The first gap of a non-separable three-dimensional optical lattice, without searching the zone

An atom in the infinite continuum has H = −(∂x² + 0.75∂y² + ∂z²) + V, of period 2π in each coordinate, with

V = −2.5 C₁ − 2.5 C₂ − 2.5 C₃ − 0.3 C₄
C₁ = cos x
C₂ = cos y
C₃ = cos z
C₄ = cos 2x cos y cos z

All quantities are dimensionless, and Eₙ(k) is the nth Bloch level. Bound Δ = min E₂(k) − max E₁(k).

Bounds are rounded outwards (lower ones down, upper ones up). Percentages and bounds on Δ come from the printed numbers.

First compare with separable potentials. For factors in [−1, 1], a product falls short of 1 by at most the sum of their shortfalls, and is at most the mean of their squares. Both bounds are exact at the origin:

−2 + cos 2x + cos y + cos z ≤ C₄ ≤ 1/2 + (1/6) cos 4x + (1/6) cos 2y + (1/6) cos 2z
V ≥ V₋ = −0.15 − 2.5 cos x − 0.05 cos 4x − 2.5 cos y − 0.05 cos 2y − 2.5 cos z − 0.05 cos 2z
V ≤ V₊ = 0.6 − 2.5 cos x − 0.3 cos 2x − 2.8 cos y − 2.8 cos z

Their bands are sums of one-dimensional bands, whose edges are periodic or antiperiodic levels. Leaving out the constants:

axis | V₋: band 1 starts above | V₋: band 2 starts above | V₊: band 1 ends below
x | −1.452 | 0.469 | −1.565
y | −1.604 | 0.148 | −1.824
z | −1.469 | 0.482 | −1.682

So E₁ ≤ 0.6 − 1.565 − 1.824 − 1.682 = −4.471 and, exciting along y, E₂ ≥ −0.15 − 1.452 + 0.148 − 1.469 = −2.923. That proves Δ ≥ 1.548.

Next put walls at x, y, z = ±π. Every Bloch state is allowed by free (Neumann) walls, and every state within hard (Dirichlet) walls obeys any Bloch condition. So at all k, E₂ is at least the second free level N₂, and E₁ at most the first hard level D₁. The box's states separate by parity. Term by term, V ≥ v = −(2.5×1 + 2.5×1 + 2.5×1 + 0.3×1) = −7.8.

The factor cosⁿ(x/2) vanishes on the walls, and has ⟨−∂x²⟩ = n²/(8n − 4) and ⟨cos hx⟩ = n!²/[(n − h)!(n + h)!]. The product with n = 4, 4 and 4 has kinetic energy 4/7 + 3/7 + 4/7, and ⟨C₁⟩ = 4/5, ⟨C₂⟩ = 4/5, ⟨C₃⟩ = 4/5 and ⟨C₄⟩ = 32/125. So D₁ ≤ −4.505, which with the bound from V₋ gives Δ ≥ 1.582.

N₂ is the least of the second all-even free level and the other parities' lowest ones.

In large bases of sines and cosines, Ritz's method and a Schur complement, with V ≥ −7.8 on the omitted functions, give:

walls | first function | its energy | lowest level | second level
free | 1 | 0 | [−4.554, −4.553] | [−1.390, −1.389]
free | sin(z/2) | 1.5 | [−2.594, −2.593] | –
free | sin(y/2) | 1.4375 | [−2.80290, −2.80289] | –
free | sin(x/2) | 1.5 | [−2.502, −2.501] | –
free | sin(y/2) sin(z/2) | 2.9375 | [−0.866, −0.865] | –
free | sin(x/2) sin(z/2) | 3 | [−0.630, −0.629] | –
free | sin(x/2) sin(y/2) | 2.9375 | [−0.821, −0.820] | –
free | sin(x/2) sin(y/2) sin(z/2) | 4.4375 | [1.073, 1.074] | –
hard | cos(x/2) cos(y/2) cos(z/2) | −3.0625 | [−4.54920, −4.54919] | –

So N₂ ≥ −2.80290, from the sin(y/2) level, D₁ ≤ −4.54919, and Δ ≥ 1.74629. Conversely, E₂ ≤ −2.80289 at k = (0, 1/2, 0) and E₁ ≥ −4.54920 at (1/2, 1/2, 1/2), so Δ ≤ 1.74631. Reflected in the walls, a box's states are Bloch states, and here the walls lose nothing within the precision. Smaller bases, with at least one function for each level, fall short of that upper bound on Δ as follows.

kinetic energy up to | free functions | N₂ ≥ | D₁ ≤ | Δ ≥ | relative shortfall | time
1 | 13 | −7.43 | −3.06 | −4.37 | 350% | 42 ms
2.5 | 36 | −6.28 | −3.54 | −2.74 | 257% | 0.1 s
5 | 88 | −4.08 | −4.43 | 0.35 | 80% | 50 ms
10 | 213 | −2.817 | −4.543 | 1.726 | 1.2% | 59 ms
20 | 548 | −2.80291 | −4.54917 | 1.74626 | 0.0029% | 0.1 s

Moving one pair of walls to 0 and 2π gives N₂ ≥ −4.552 and D₁ ≤ −2.497 for x; N₂ ≥ −4.554 and D₁ ≤ −2.798 for y; N₂ ≥ −4.552 and D₁ ≤ −2.591 for z. Each of these fails to separate the bands.